Four charged spinless bosons on a sphere around a monopole

Four charged spinless bosons move on a continuous sphere of radius R = 0.5 bohr, pierced evenly by two flux quanta (all Landau levels, no Zeeman term). In units of R and ħ²/mR², and with kinetic momenta π, H = Σ½πᵢ² + ΣV over six pairs, with V = 0.5/r along the chord r. E is the lowest level with L = 4.

Bounds are rounded outwards (lower ones down, upper ones up); a tiny safety margin can shift even round values. Gaps come from the printed numbers.

Shells l = 1, 2, 3, 4, … have energies 0.5, 2.5, 5.5, 9.5, … This symmetry first occurs in the configuration (1)⁴, and has 1, 1, 3, 2, 2, 5, 2, … multiplets at kinetic energies 2, 4, 6, 7, 8, 9, 10, … So r ≤ 2 gives E ≥ 2 + 6 × 0.25 = 3.5.

In Legendre polynomials 1/r = ΣPₖ and r = 4/3 − (4/5)P₁ − (4/21)P₂ − (4/45)P₃ − … By exchange symmetry and angular momentum J, that state and the first of some other symmetries have these numbers of pairs.
pair | J | ⟨1/r⟩ = ⟨P₀⟩ + ⟨P₁⟩ + … | ⟨r⟩ | L = 4 | L = 2 | L = 0 | L = 5
(1)², symmetric | 0 | 1 − 1/2 + 1/10 = 3/5 | 12/7 | 0 | 7/3 | 10/3 | 0
(1)², symmetric | 2 | 1 + 1/4 + 1/100 = 63/50 | 198/175 | 6 | 11/3 | 8/3 | 3
(1)(2), symmetric | 3 | 1 + 7/15 + 3/35 + 1/245 = 1144/735 | 416/441 | 0 | 0 | 0 | 3
For L = 4, first order is 2 + 0.5 × (7.5600), so E ≤ 5.781. Bazley's V ≥ Π(ΠV⁻¹Π)⁻¹Π, with Π projecting on this configuration, puts 1/⟨r⟩ for ⟨1/r⟩, giving 2 + 0.5 × (5.3030) ≈ 4.652, but the untouched levels start at 4, so only that much is proved.

Projecting V + c on all products under a kinetic cut leaves the others above cut − 6c. For example 1/(V + 3.9) ≈ 0.229 − 0.0208P₁ − 0.0170P₂ − 0.0143P₃ − … Against Rayleigh–Ritz there, relative to the Coulomb shift 3.35:
cut | multiplets | c | lower | upper | gap | time
6 | 2 | 0.1 | 4.881 | 5.443 | 17% | 5 ms
7 | 5 | 0.2 | 5.023 | 5.418 | 12% | 9 ms
10 | 14 | 0.7 | 5.134 | 5.382 | 7.4% | 20 ms
13 | 29 | 1.2 | 5.182 | 5.371 | 5.6% | 40 ms
17 | 69 | 1.9 | 5.219 | 5.361 | 4.2% | 0.10 s
22 | 143 | 2.7 | 5.242 | 5.356 | 3.4% | 0.22 s
29 | 308 | 3.9 | 5.261 | 5.353 | 2.7% | 1.3 s
At the last cut c = 0 would give 5.183. Altogether 5.261 ≤ E ≤ 5.353. In the trial state's main configurations, the projected (and trial) state has weight 0.890 (0.873) in (1)⁴, 0.100 (0.115) in (1)³(2), 0.005 (0.005) in (1)²(2)², 0.002 (0.002) in (1)²(2)(3) and 0.001 (0.002) in (1)³(3), and its pairs average P₁ ≈ 0.083 (0.071), P₂ ≈ −0.036 (−0.040) and P₃ ≈ −0.010 (−0.012).

The same method encloses those other symmetries' lowest levels.
symmetry | first in | first order | lowest level | against E
L = 2 | (1)⁴ | 2 + 0.5 × (1.4000 + 4.6200) ≈ 5.010 | [4.739, 4.819] | 0.442 to 0.614 below
L = 0 | (1)⁴ | 2 + 0.5 × (2.0000 + 3.3600) ≈ 4.680 | [4.532, 4.601] | 0.660 to 0.821 below
L = 5 | (1)³(2) | 4 + 0.5 × (3.7800 + 4.6694) ≈ 8.225 | [7.60, 7.76] | 2.247 to 2.499 above